Quenched free energy of a disordered directed polymer on three lanes

A directed path runs along three lanes, and at each step stays, with weight x, or moves to an adjacent lane. It then gains the weight u, v or w of the lane it is in. Steps are independently of type A with x = 3, B with x = 2 or C with x = 6, equally likely, and u = 1, v = 1 and w = 2 throughout. Bound γ = lim ⟨ln Z⟩/N = −βf per step.

Bounds are rounded outwards (lower ones down, upper ones up), as are the least and greatest ratios below. Gaps come from the printed numbers.

The state is the lane. From the old state (row) to the new (column), the transfer matrices are A = [3 1 0; 1 3 2; 0 1 6], B = [2 1 0; 1 2 2; 0 1 4] and C = [6 1 0; 1 6 2; 0 1 12].

By Jensen, averaging Z itself bounds γ from above: (1/3)A + (1/3)B + (1/3)C = [11 3 0; 3 11 6; 0 3 22]/3 has the characteristic polynomial 27λ³ − 396λ² + 1734λ − 2266 and top eigenvalue 7.8415, so γ ≤ 2.0595. Multiplying each type's matrix by some c > 0 only adds ⟨ln c⟩ to γ, but can improve this annealed bound (Morita). Annealing shifts the types' frequencies to 0.280, 0.200 and 0.520, and c = (6, 8, 3) counters that. It gives [52 17 0; 17 52 34; 0 17 104]/3, with eigenvalue 38.0226, and subtracting (1/3) ln 6 + (1/3) ln 8 + (1/3) ln 3 leaves γ ≤ 1.9816. Such weights on runs of 2 and 3 steps give 1.9810 and 1.9810. From below, ln Z is convex in the entries' logarithms, so each entry may be replaced by its geometric mean: [3.30193 1 0; 1 3.30193 2; 0 1 6.60385] has eigenvalue 7.1596, and γ ≥ 1.9684.

End the product of matrices with the column e = (1, 3, 4), which doesn't change γ. A step M after the k steps W multiplies Z by a weighted mean of the ratios of WMe's components to We's, whatever came earlier. So the mean logarithms of the least and greatest ratio bound γ.
k = 0: Ae = (6, 18, 27): 6 to 27/4; Be = (5, 15, 19): 19/4 to 5; Ce = (9, 27, 51): 9 to 51/4. So (1/3) ln 6 + (1/3) ln(19/4) + (1/3) ln 9 ≤ γ ≤ (1/3) ln(27/4) + (1/3) ln 5 + (1/3) ln(51/4), or 1.849 ≤ γ ≤ 2.022.
k = 1: AAe = (36, 114, 180): 6 to 20/3; ABe = (30, 88, 129): 43/9 to 5; ACe = (54, 192, 333): 9 to 37/3; BAe = (30, 96, 126): 6 to 126/19; BBe = (25, 73, 91): 91/19 to 5; BCe = (45, 165, 231): 9 to 231/19; CAe = (54, 168, 342): 6 to 114/17; CBe = (45, 133, 243): 81/17 to 5; CCe = (81, 273, 639): 9 to 213/17. So 1.850 ≤ γ ≤ 2.007.
k = 2: AAAe = (222, 738, 1194): 37/6 to 199/30; AABe = (178, 552, 862): 431/90 to 89/18; AACe = (354, 1296, 2190): 59/6 to 73/6; ABAe = (186, 570, 852): 31/5 to 284/43; ABBe = (148, 426, 619): 619/129 to 74/15; ABCe = (300, 1002, 1551): 10 to 517/43; ACAe = (330, 1242, 2220): 55/9 to 20/3; ACBe = (268, 930, 1591): 43/9 to 134/27; ACCe = (516, 2178, 4107): 86/9 to 37/3; BAAe = (186, 624, 834): 31/5 to 139/21; BABe = (148, 464, 604): 302/63 to 74/15; BACe = (300, 1104, 1524): 10 to 254/21; BBAe = (156, 474, 600): 156/25 to 600/91; BBBe = (123, 353, 437): 437/91 to 123/25; BBCe = (255, 837, 1089): 51/5 to 1089/91; BCAe = (276, 1074, 1536): 92/15 to 512/77; BCBe = (223, 797, 1105): 4.783 to 223/45; BCCe = (435, 1905, 2829): 29/3 to 943/77; CAAe = (330, 1080, 2274): 55/9 to 379/57; CABe = (268, 816, 1636): 818/171 to 134/27; CACe = (516, 1872, 4188): 86/9 to 698/57; CBAe = (276, 858, 1608): 92/15 to 536/81; CBBe = (223, 645, 1165): 4.794 to 223/45; CBCe = (435, 1497, 2937): 29/3 to 979/81; CCAe = (492, 1746, 4272): 164/27 to 6.686; CCBe = (403, 1329, 3049): 4.771 to 403/81; CCCe = (759, 2997, 7941): 253/27 to 12.428. The unrounded ratios give 1.886 ≤ γ ≤ 1.998.

Gaps are relative to the plain annealed bound's excess over the last row's midpoint, 0.0790.
k | sequences | γ ≥ | γ ≤ | gap | time
2 | 27 | 1.886 | 1.998 | 142% | <0.01 s
3 | 81 | 1.921 | 1.991 | 89% | <0.01 s
4 | 243 | 1.945 | 1.987 | 53% | <0.01 s
5 | 729 | 1.960 | 1.985 | 32% | 0.02 s
6 | 2,187 | 1.969 | 1.983 | 18% | <0.01 s
7 | 6,561 | 1.9745 | 1.9820 | 9.5% | 0.03 s
8 | 19,683 | 1.9773 | 1.9816 | 5.4% | 0.1 s
10 | 177,147 | 1.9798 | 1.9812 | 1.8% | 0.8 s

The periodic chain ABC = [47 39 34; 39 73 186; 14 75 328] grows at 1.9782 per step, below γ. Long pure stretches, with eigenvalues 6.6017, 4.8136 and 12.3243, give 1.9901, above γ.